The hyperfine ground state of a metal ion with 13 nuclei

A spin 1, S₁, has H = Σ A S₁·I (model values, MHz) with 1 × ⁵¹V (I = 7/2, A = 30), 4 × ³¹P (I = 1/2, A = 20), 2 × ³¹P (I = 1/2, A = 8), 2 × ³¹P (I = 1/2, A = 5) and 4 × ¹⁴N (I = 1, A = 4). Bound the lowest energy E₀.

Bounds are rounded outwards (lower ones down, upper ones up), term by term in the sums for δ. Errors come from the printed bounds.

E₀ is at least the sum of the minima of H's parts, and for spins a ≤ b a dot product lies between −a(b+1) and ab. Nucleus by nucleus, E₀ ≥ −30×1×(7/2 + 1) − 4×20×(1/2)×(1 + 1) − 2×8×(1/2)×(1 + 1) − 2×5×(1/2)×(1 + 1) − 4×4×1×(1 + 1) = −273.

Call the groups' total spins S₂ to S₆. A star of bonds has no sign problem, so by Perron–Frobenius the ground state has each at its largest size, K = 7/2 for S₂, 4×1/2 = 2 for S₃, 2×1/2 = 1 for S₄, 2×1/2 = 1 for S₅ and 4×1 = 4 for S₆. Lieb–Mattis gives its total spin, S = |7/2 + 2 + 1 + 1 + 4 − 1| = 21/2. The collinear state gives E₀ ≤ −1×(30×7/2 + 20×2 + 8×1 + 5×1 + 4×4) = −174, and group by group E₀ ≥ −30×1×(7/2 + 1) − 20×1×(2 + 1) − 8×1×(1 + 1) − 5×1×(1 + 1) − 4×1×(4 + 1) = −241.

Slice the couplings into nested layers, each with one coupling to a sum of spins S(…):
  10 S₁·S₂ ≥ −10×1×(7/2 + 1) = −45
  12 S₁·S(2,3) ≥ −12×1×(11/2 + 1) = −78
  3 S₁·S(2,3,4) ≥ −3×1×(13/2 + 1) = −22.5
  S₁·S(2,3,4,5) ≥ −1×1×(15/2 + 1) = −8.5
  4 S₁·S(2…6) ≥ −4×1×(23/2 + 1) = −50
So E₀ ≥ −204.

Split S₁ into 2 spins 1/2, and minimize each alone. For spin 1/2 and A > 0 the ground state has every group up and the central spin down, mixed with single flip-flops. Its energy is −ΣAK/2 − δ, where the secular equation reads δ = Σ A²K/(2ΣAK + 2δ − A). Here 2ΣAK = 348 and A²K = 30²×7/2 = 3150, 20²×2 = 800, 8²×1 = 64, 5²×1 = 25, 4²×4 = 64. The right side falls with δ, so upper and lower bounds alternate, starting from half the largest A:
  δ ≤ 15 gives δ ≥ 3150/348 + 800/358 + 64/370 + 25/373 + 64/374 ≥ 9.05 + 2.23 + 0.17 + 0.06 + 0.17 = 11.68
  δ ≥ 11.68 gives δ ≤ 3150/341.36 + 800/351.36 + 64/363.36 + 25/366.36 + 64/367.36 ≤ 9.23 + 2.28 + 0.18 + 0.07 + 0.18 = 11.94
  δ ≤ 11.94 gives δ ≥ 3150/341.88 + 800/351.88 + 64/363.88 + 25/366.88 + 64/367.88 ≥ 9.213 + 2.273 + 0.175 + 0.068 + 0.173 = 11.902
  δ ≥ 11.902 gives δ ≤ 3150/341.804 + 800/351.804 + 64/363.804 + 25/366.804 + 64/367.804 ≤ 9.216 + 2.274 + 0.176 + 0.069 + 0.175 = 11.91
So E₀ ≥ −2×(348/4 + 11.91) = −197.82.

From above, couple spins of sizes a and b to c (a ⊗ b → c), step by step. In a coupled state Sᵢ acts as gᵢS(X) (projection theorem), with g = 1 at first. Joining X to Y adds the energy G times the product S(X)·S(Y), where G = Σ A gᵢgⱼ over the bonds between them:
  Align S(2,3) to 11/2: g = 4/11 for spin 2 and 7/11 for spin 7/2.
  Align S(4,5,6) to 6: g = 1/6 for spin 1 and 2/3 for spin 4.
  S₁ with S(2,3), 1 ⊗ 11/2 → 9/2: product (24.75 − 2 − 35.75)/2 = −6.5, G = 30×(7/11) + 20×(4/11) = 290/11, energy −1885/11; g scales by (2 − 6.5)/24.75 = −2/11 and 13/11.
  S(1,2,3) with S(4,5,6), 9/2 ⊗ 6 → 21/2: product (120.75 − 24.75 − 42)/2 = 27, G = 8×(−2/11)×(1/6) + 5×(−2/11)×(1/6) + 4×(−2/11)×(2/3) = −29/33, energy −261/11.
So E₀ ≤ −1885/11 − 261/11 = −2146/11, with S = 21/2.

Diagonalizing 21 states certifies −197.57 ≤ E₀ ≤ −197.56 MHz. Measured from the upper end, and relative to the 23.56 that it gains below the collinear state, the errors are 320% for nuclei, 184% for groups, 27% for layers, 1.1% for δ and 10% for the coupled state. At total Sᶻ = 21/2, ⟨Sᶻ⟩ ≈ −0.864 for S₁, 3.396 for S₂, 1.973 for S₃, 0.998 for S₄, 0.999 for S₅ and 3.998 for S₆.